A donor in a flat parabolic wire

The confinement has ω_x = 2. In effective atomic units and without spin, H = ½p² + 2x² − 1/r. Enclose E, the lowest level with even parity under x → −x and even parity under y → −y, in the 2D continuum.

Bounds, including intermediate ones, are rounded outwards (lower ones down, upper ones up), and each ε up to which W ≥ 0 is proved is rounded down. Gaps and percentages come from the printed numbers.

Expanded, H = H₀ − 1/r with H₀ = ½p² + 2x². Its normal modes have Ω = 2 along x, and motion along y is free. So its spectrum in the sector starts at E₀ = 1.

Dropping the harmonic terms leaves the Coulomb level n = 1/2, so E ≥ −2. Giving 0.47p² to the attraction puts its level n = 1/2 at −2/0.94. Then H₀ − 0.47p² starts at 1·√0.06 ≥ 0.244. Together, E ≥ −1.884. From above, the trial function e^(−λr) with n, abs(m) = 1/2, 0 has ⟨H⟩ = 0.5λ² − 2λ + 1.5/λ², and λ = 2.3 gives E ≤ −1.671.

To prove E ≥ ε, show that H − ε has no negative eigenvalue. For a share t of the kinetic energy, write H − ε = [t(p² + λ²)/2 − 1/r] + W. The bracket is diagonal in the Sturmians, which are Coulomb functions with the common exponent λ and ⟨1/r⟩ = 1. Its entries are tλn − 1, with n = radial nodes + |m| + ½, so only the first few are negative. If W ≥ 0, then W ≥ WP(PWP)⁻¹PW for any projector P (Aronszajn), and with P on a few Sturmians that leaves a finite matrix. For one function φ, with w = ⟨s, Wφ⟩ on each Sturmian s, the determinant changes sign, so that one negative eigenvalue is lifted, if ⟨φ, Wφ⟩ + Σw²/(tλn − 1) < 0. Sturmians left out of a table have w = 0.

Take t = 0.72, λ = 2.5 and ε = −1.733. Then H₀ − 0.36p² starts at 1·√0.28 ≥ 0.52915. That is at least ε + tλ²/2 = 0.517, so W ≥ 0. For the single Sturmian φ with n, abs(m) = 1/2, 0,
  Wφ = [0.35/r − 1.392 + 2x²]φ.
The table has each operator's element between s and φ at λ = 1. By scaling, w is their sum with the weights −1.392/2.5 = −0.5568 and 2/2.5³ = 0.128, plus 0.35 for s = φ.
s (n, abs(m)) | overlap | x² | w | tλn − 1 | w²/(tλn − 1)
1/2, 0 | 1/2 | 3/8 | 0.11960 | −0.1 | −0.14304
3/2, 0 | −1/2 | −9/8 | 0.13440 | 1.7 | 0.010626
5/2, 0 | 0 | 9/8 | 0.14400 | 3.5 | 0.0059246
5/2, 2 | 0 | 5√3/8 | 0.13856 | 3.5 | 0.0054854
7/2, 0 | 0 | −3/8 | −0.048000 | 5.3 | 4.35e-4
7/2, 2 | 0 | −√15/8 | −0.061968 | 5.3 | 7.25e-4
The last column and ⟨φ, Wφ⟩ = 0.11960 add up to −2.4e-4 < 0. That lifts the bracket's only negative entry, so E ≥ −1.733.

Now P takes all Sturmians with n ≤ N. The upper bound is Rayleigh–Ritz's in the same shells, with its own λ, and both are checked in interval arithmetic.
N | functions | λ | t | lower | upper | gap/binding | seconds, given λ
1/2 | 1 | 2.5 | 0.72 | −1.733 | −1.671 | 0.023 | 0.02
3/2 | 2 | 3.5 | 0.407 | −1.729 | −1.693 | 0.013 | 0.03
5/2 | 4 | 2.6 | 0.67 | −1.7186 | −1.7149 | 0.0014 | 0.02
9/2 | 9 | 3 | 0.53 | −1.71715 | −1.71687 | 1.0e-4 | 0.01
13/2 | 16 | 3 | 0.53 | −1.717036 | −1.7170126 | 8.6e-6 | 0.01
19/2 | 30 | 4 | 0.31 | −1.71701845 | −1.71701800 | 1.7e-7 | 0.01
The binding energy obeys 2.71701800 ≤ E₀ − E ≤ 2.71701845, and relative gaps use its lower end. The earlier lower bounds fall short of the best upper one by 10% (free atom), 6.1% (shared kinetic energy) and 0.59% (one-function projection). For a host like InP (mass 0.08, permittivity 12.5) the energy unit is 13.9 meV, so this level lies about 37.8 meV below E₀.

Perturbation theory from −2 adds 0.375 at first order, and −159/1024 (|m| = 0) and −85/1024 (|m| = 2) at second order. Its total, −1.863, is below the best lower bound by 5.4% of the binding energy.

At N = 9/2 and λ = 3, a small t leaves more Sturmians with tλn < 1, and a large t makes W ≥ 0 fail sooner:
t | 1/(tλ) | W ≥ 0 is proved up to ε = | lower
0.05 | 6.67 | 0.749 | none found
0.1 | 3.33 | 0.498 | −1.7203
0.3 | 1.11 | −0.514 | −1.71745
0.53 | 0.629 | −1.700 | −1.71715
0.76 | 0.439 | −2.931 | −2.94

The best Ritz function's moments (uncertified), with the first trial's in brackets, are ⟨1/r⟩ ≈ 4.38 (4.60), ⟨x²⟩ ≈ 0.118 (0.142) and ⟨y²⟩ ≈ 0.160 (0.142). The weights of abs(m) = 0, 2 and 4 are 0.9959, 0.0040 and 7.0e-5.

Other levels, bounded the same way:
sector | level | lower | upper | level − E ≥ | ≤
odd in x, even in y | 1 | 2.0549 | 2.0550 | 3.7719 | 3.7721
even in x, odd in y | 1 | 0.6153 | 0.6154 | 2.3323 | 2.3325
odd in x, odd in y | 1 | 2.6936 | 2.6937 | 4.4106 | 4.4108

The sector's lowest level of H + gx² is concave in g, and its slope is the mean ⟨x²⟩. So the chords between lower bounds at ±g and E ≤ −1.71701800 enclose that mean.
g | lower at g | lower at −g | mean ≥ | ≤
0.6 | −1.64857380 | −1.79069653 | 0.1140 | 0.1228
0.06 | −1.70996270 | −1.72412591 | 0.11758 | 0.11847
0.006 | −1.71631058 | −1.71772685 | 0.11790 | 0.11815